A colour centre with 19 nuclei, in a field

An electron spin 1/2 has H = 600 Sᶻ + Σ A S·I (model values, MHz) with 1 × ¹⁵N (I = 1/2, A = 30), 6 × ¹³C (I = 1/2, A = 24), 2 × ¹³C (I = 1/2, A = 20), 3 × ¹³C (I = 1/2, A = 10), 6 × ¹³C (I = 1/2, A = 8) and 1 × ¹³C (I = 1/2, A = 5). Bound the lowest energy E at M = Sᶻ + Σ Iᶻ = −7, 0 and 3.

Bounds are rounded outwards (lower ones down, upper ones up), and the pieces' minima and the coefficients in Hψ/ψ are rounded down. Gains and percentages come from the printed bounds.

A star of bonds has no sign problem, so by Perron–Frobenius each group's total spin K is maximal in the lowest state, K = (1/2, 3, 1, 3/2, 3, 1/2). Give each a piece A S·K + βSᶻ − μm, with m = Sᶻ + Kᶻ. These sum to H − μM if Σβ = 600 + 5μ, and then E ≥ μM + the sum of their minima. Their lower Breit–Rabi levels are −A/4 − μm − ½√(A²(K+½)² + 2Aβm + β²), or AK/2 ± β/2 − μm in the stretched states m = ±(K+½). With μ = 0, β = (132, 199, 114, 66, 67, 22) gives E ≥ −75.184 − 138.795 − 68.593 − 41.475 − 46.590 − 12.531 = −383.168 at every M.

Barta's bound is E ≥ min Hψ/ψ for any ψ > 0, with the off-diagonal elements made negative. View a group as 2K qubits with n up, and take ψ = Π zⁿ. To the diagonal energy, flip-flops add −Σ|A|z(2K − n)/2 with the electron up, and −Σ|A|n/(2z) with it down.

M = −7. The basis state Sᶻ = −1/2, Kᶻ = (1/2, −1, −1, −3/2, −3, −1/2) gives E ≤ −(600 + 30×1/2 − 24×1 − 20×1 − 10×3/2 − 8×3 − 5×1/2)/2 = −264.75. With μ = −13.7 the minima are:
  A = 30, β = 131.3, at m = 0: −7.5 − ½√(30² + 131.3²) ≥ −74.842
  A = 24, β = 320.3, at m = −5/2: −6 − 34.25 − ½√(84² − 38436 + 320.3²) ≥ −173.678
  A = 20, β = 60.4, at m = −3/2 (stretched): 10 − 30.2 − 20.55 ≥ −40.750
  A = 10, β = 9.9, at m = −1: −2.5 − 13.7 − ½√(20² − 198 + 9.9²) ≥ −24.861
  A = 8, β = 20.2, at m = −7/2 (stretched): 12 − 10.1 − 47.95 ≥ −46.050
  A = 5, β = −10.6, at m = −1 (stretched): 1.25 + 5.3 − 13.7 ≥ −7.150
So E ≥ −74.842 − 173.678 − 40.750 − 24.861 − 46.050 − 7.150 + 95.9 = −271.431. With z = (8.13, 4.5, 2.14, 0.517, 0.375, 1), Hψ/ψ is at least:
  electron up, Σn = 2: −282.255 + 136.95n₁ + 66n₂ + 31.4n₃ + 7.585n₄ + 5.5n₅ + 5n₆, least at (0, 0, 0, 0, 1, 1): −271.755
  electron down, Σn = 3: −225.75 − 16.846n₁ − 14.667n₂ − 14.673n₃ − 14.672n₄ − 14.667n₅ − 5n₆, least at (1, 0, 2, 0, 0, 0): −271.942
So E ≥ −271.942 by Barta. Diagonalizing 62 states certifies [−269.0557, −269.0556], with ⟨Kᶻ⟩ ≈ (0.34, −1.02, −0.85, −1.49, −2.99, −0.50).

M = 0. The basis state Sᶻ = −1/2, Kᶻ = (1/2, 3, 1, −1/2, −3, −1/2) gives E ≤ −(600 + 30×1/2 + 24×3 + 20×1 − 10×1/2 − 8×3 − 5×1/2)/2 = −337.75. With μ = −6 the minima are:
  A = 30, β = 126.5, at m = 0: −7.5 − ½√(30² + 126.5²) ≥ −72.505
  A = 24, β = 187.2, at m = 5/2: −6 + 15 − ½√(84² + 22464 + 187.2²) ≥ −118.048
  A = 20, β = 108.8, at m = 1/2: −5 + 3 − ½√(30² + 2176 + 108.8²) ≥ −63.061
  A = 10, β = 83.2, at m = −1: −2.5 − 6 − ½√(20² − 1664 + 83.2²) ≥ −46.111
  A = 8, β = 66, at m = −7/2 (stretched): 12 − 33 − 21 ≥ −42.000
  A = 5, β = −1.7, at m = −1 (stretched): 1.25 + 0.85 − 6 ≥ −3.900
So E ≥ −72.505 − 118.048 − 63.061 − 46.111 − 42.000 − 3.900 = −345.625. With z = (5.5, 5.5, 5.5, 5.5, 2.1, 1), Hψ/ψ is at least:
  electron up, Σn = 9: −498.15 + 97.5n₁ + 78n₂ + 65n₃ + 32.5n₄ + 12.4n₅ + 5n₆, least at (0, 0, 0, 2, 6, 1): −353.75
  electron down, Σn = 10: −225.75 − 17.728n₁ − 14.182n₂ − 11.819n₃ − 5.91n₄ − 5.905n₅ − 5n₆, least at (1, 6, 2, 1, 0, 0): −358.118
So E ≥ −358.118 by Barta. Diagonalizing 548 states certifies [−339.9324, −339.9323], with ⟨Kᶻ⟩ ≈ (0.50, 2.98, 0.99, −0.52, −2.96, −0.50).

M = 3. The basis state Sᶻ = −1/2, Kᶻ = (1/2, 3, 1, 3/2, −2, −1/2) gives E ≤ −(600 + 30×1/2 + 24×3 + 20×1 + 10×3/2 − 8×2 − 5×1/2)/2 = −351.75. With μ = −4.55 the minima are:
  A = 30, β = 119.25, at m = 0: −7.5 − ½√(30² + 119.25²) ≥ −68.983
  A = 24, β = 173, at m = 5/2: −6 + 11.375 − ½√(84² + 20760 + 173²) ≥ −114.776
  A = 20, β = 101, at m = 1/2: −5 + 2.275 − ½√(30² + 2020 + 101²) ≥ −59.999
  A = 10, β = 73, at m = 0: −2.5 − ½√(20² + 73²) ≥ −40.346
  A = 8, β = 110, at m = −3/2: −2 − 6.825 − ½√(28² − 2640 + 110²) ≥ −59.432
  A = 5, β = 1, at m = −1 (stretched): 1.25 − 0.5 − 4.55 ≥ −3.800
So E ≥ −68.983 − 114.776 − 59.999 − 40.346 − 59.432 − 3.800 − 13.65 = −360.986. With z = (6.71, 7.68, 9.42, 19.8, 25, 1.51), Hψ/ψ is at least:
  electron up, Σn = 12: −1517.035 + 115.65n₁ + 104.16n₂ + 104.2n₃ + 104n₄ + 104n₅ + 6.275n₆, least at (0, 2, 0, 3, 6, 1): −366.44
  electron down, Σn = 13: −225.75 − 17.236n₁ − 13.563n₂ − 11.062n₃ − 5.253n₄ − 4.16n₅ − 4.156n₆, least at (1, 6, 2, 3, 1, 0): −366.407
So E ≥ −366.44 by Barta. Diagonalizing 382 states certifies [−353.9733, −353.9732], with ⟨Kᶻ⟩ ≈ (0.50, 2.99, 1.00, 1.44, −1.93, −0.50).

Each bound's distance from the upper end of E's enclosure, relative to that end's gain below the basis state. The last two bounds optimize a log ψ that is quadratic in the n's:
M | gain | pieces | Barta | quadratic, lower | quadratic, upper
−7 | 4.3056 | 55% | 67% | −269.111 (1.3%) | −269.0545 (0.026%)
0 | 2.1823 | 261% | 833% | −340.77 (38%) | −339.9299 (0.11%)
3 | 2.2232 | 315% | 561% | −354.87 (40%) | −353.9683 (0.22%)